A moment bootstrap for the Hubbard model with exchange on the honeycomb lattice at n = 3/4

Spin-½ electrons move on an infinite two-dimensional lattice with sites A and B in each cell. Each cell's bonds, with the far end's cell offset in brackets, are A–B, B–A(1,0), B–A(0,1). Each site has three bonds.

  H = Σ_bonds [−t T_ij + J S_i·S_j] + Σ_sites U d_i,

with T_ij = Σ_σ (c†_iσ c_jσ + h.c.), n_i = n_i↑ + n_i↓, d_i = n_i↑ n_i↓ and S_i the spin at i. Here t = 1, J = −0.4 and U = 1. There are n = 3/4 electrons per site, or 3/2 per cell, and e is the ground-state energy per site. Which families of operators raise the lower bound on e most?

Bounds on e are rounded outwards (lower ones down, upper ones up). Gaps and percentages come from the rounded bounds.

For any operators O_a, the matrix ⟨O_a† O_b⟩ is positive semidefinite. The expectation values (moments) of a ground state averaged over the symmetries of H obey this. So the least energy of all symmetric moments that do, and that have the given density, is a lower bound, which a sum of squares certifies. Sites are named by position, so B10 is site B of cell (1,0). The equation of motion
  [c↑(A11), H] = −[c↑(B01) + c↑(B10) + c↑(B11)] + n↓(A11) c↑(A11) − 0.2([S(B01) + S(B10) + S(B11)]·σ c(A11))↑
suggests which O to try, with σ the Pauli matrices.

Positive density matrices on single bonds, kept throughout, give e ≥ −2.0126. At that optimum the amplitudes g = ⟨c†_i↑ c_j↑⟩ around a site have Σg² = 3 × 0.375² ≈ 0.422, above Pauli's limit ⟨n↑⟩(1 − ⟨n↑⟩) = 0.375 × 0.625 ≈ 0.234. Operators are taken from windows: those of radius 0 to 3, counted in bonds, around the sites A00 B00 hold 2, 6, 14 and 24 sites. Taking as O every c_i and c†_i in the largest window gives −1.3620. That optimum has Σg² = 3 × 0.238² ≈ 0.170. The site is empty, spin up, spin down or doubly occupied with probabilities 0.304, 0.321, 0.321 and 0.054, for which Cauchy–Schwarz allows 0.321(√0.304 + √0.054)² ≈ 0.197. Adding b_iσ = (2n_i,−σ − 1)c_iσ gives −1.3172. With windows of radius 0, 1, 2 and 3 this bound is −2.0126, −1.4101, −1.3395 and −1.3172.

Upper bounds come from trial states. Uncorrelated sites, filled at random so as to minimize just the on-site terms, have energy 0. A Hartree–Fock state with no appreciable local spins and about equal densities on all sites gives e ≤ −1.2058. Separate strips holding 11/12 of the bonds, in matrix-product states of bond dimension 120, give e ≤ −1.1196. A gap is the distance from a lower bound to −1.2058, relative to the energy 1.2058 gained over the uncorrelated sites.

Each round now tries every remaining family and keeps the best. One-site operators fill the window of radius 3, and the others that of radius 2, which has 15 bonds. Here a pair i, j is a bond; a triple i, j, k is any three connected sites; l is two bonds from i; ñ_i = n_i − 1. Adjoints and all spin components are included. The 4-site ρ is the density matrix of the sites A00 B00 A01 A10. A ground state also has ⟨[H, O]⟩ = 0, which is tried for number-conserving O of low degree whose equation needs no new moments. Trials above a size limit were skipped. Each entry is the rise of the rounded lower bound, in percent of the distance 0.1114 from −1.3172 to the upper bound, and 0 stands for anything under 0.05.
family | new moments at first | round 1 | round 2 | round 3 | round 4 | round 5
{n_i, n_i², S_i, c†_i c_j} | 143 | 18.3 | 0 | 0.1 | 0 | 0.1
{c_i c_i, c_i c_j} | 50 | 19.7 | 0 | 0 | 0 | 0
ñ_i c_j | 90 | 15.1 | 0.9 | 0.5 | 0.2 | 0.3
S_i c_j | 120 | 44.1 | kept | kept | kept | kept
c†_i c_j c_j | 90 | 8.7 | 1.0 | 0.7 | 0.3 | 0.4
S_i b_j | 120 | 9.5 | 1.2 | 1.3 | kept | kept
ñ_i b_j | 90 | 8.7 | 0.4 | 0.4 | 0 | 0.1
c†_i c_j c_k | 995 | 5.0 | 3.4 | not tried | not tried | not tried
c_i c_j c_k | 127 | 0 | 0 | 0 | 0 | 0
c†_i c_l | 110 | 0 | 0 | 0 | 0 | 0
S_i c_l | 266 | 0.7 | 4.7 | kept | kept | kept
4-site ρ | 195 | 22.1 | 2.8 | 1.2 | 1.1 | kept
⟨[H, O]⟩ = 0 | 0 | no equations | 0 | 0.1 | 0 | 0.1
Once S_i c_j is in, the gain from S_i c_l grows from 0.7% to 4.7%. Most of what {c_i c_i, c_i c_j} offered in round 1 is also supplied by S_i c_j. Most of what 4-site ρ offered in round 1 is also supplied by S_i c_j.

In the ladder each row adds to those above it. The last columns are some uncertified means at one optimum. Sums and limits use their unrounded values.
added | moments | largest matrix | seconds for this solve alone | lower bound | gap | d_i | T_ij | S_i·S_j | Σg² | its Cauchy–Schwarz limit
bonds only | 10 | 4 | <0.1 | −2.0126 | 67% | 0.124 | 1.500 | −0.189 | 0.422 | 0.233
c_i | 24 | 24 | <0.1 | −1.3620 | 13% | 0.054 | 0.952 | −0.020 | 0.170 | 0.197
b_i | 54 | 48 | <0.1 | −1.3172 | 9.2% | 0.082 | 0.933 | 0.0003 | 0.163 | 0.218
S_i c_j | 174 | 78 | 0.3 | −1.2681 | 5.2% | 0.109 | 0.942 | −0.060 | 0.166 | 0.230
S_i c_l | 577 | 126 | 2 | −1.2629 | 4.7% | 0.109 | 0.943 | −0.070 | 0.167 | 0.230
S_i b_j | 928 | 156 | 8 | −1.2615 | 4.6% | 0.111 | 0.944 | −0.072 | 0.167 | 0.230
4-site ρ | 1096 | 156 | 6 | −1.2603 | 4.5% | 0.112 | 0.944 | −0.073 | 0.167 | 0.231
c†_i c_j c_j | 1337 | 186 | 9 | −1.2599 | 4.5% | 0.112 | 0.944 | −0.073 | 0.167 | 0.231

From the bound −1.2599 after round 5, leaving out c_i costs 0.0977; S_i c_j costs 0.0144; b_i costs 0.0072; S_i c_l costs 0.0038; 4-site ρ costs 0.0013; S_i b_j costs 0.0007; c†_i c_j c_j costs 0.0004.

The gap 0.0541 of the best bound splits among the terms of H by the difference of their uncertified means:
term | coefficient per site | mean in the bound | in the best trial state | part of the gap
d_i | 1 | 0.1124 | 0.1406 | 0.028
T_ij | −1.5 | 0.9442 | 0.9301 | 0.021
S_i·S_j | −0.6 | −0.0734 | −0.0811 | 0.005

Result: −1.2599 ≤ e ≤ −1.2058, a gap of 4.5%.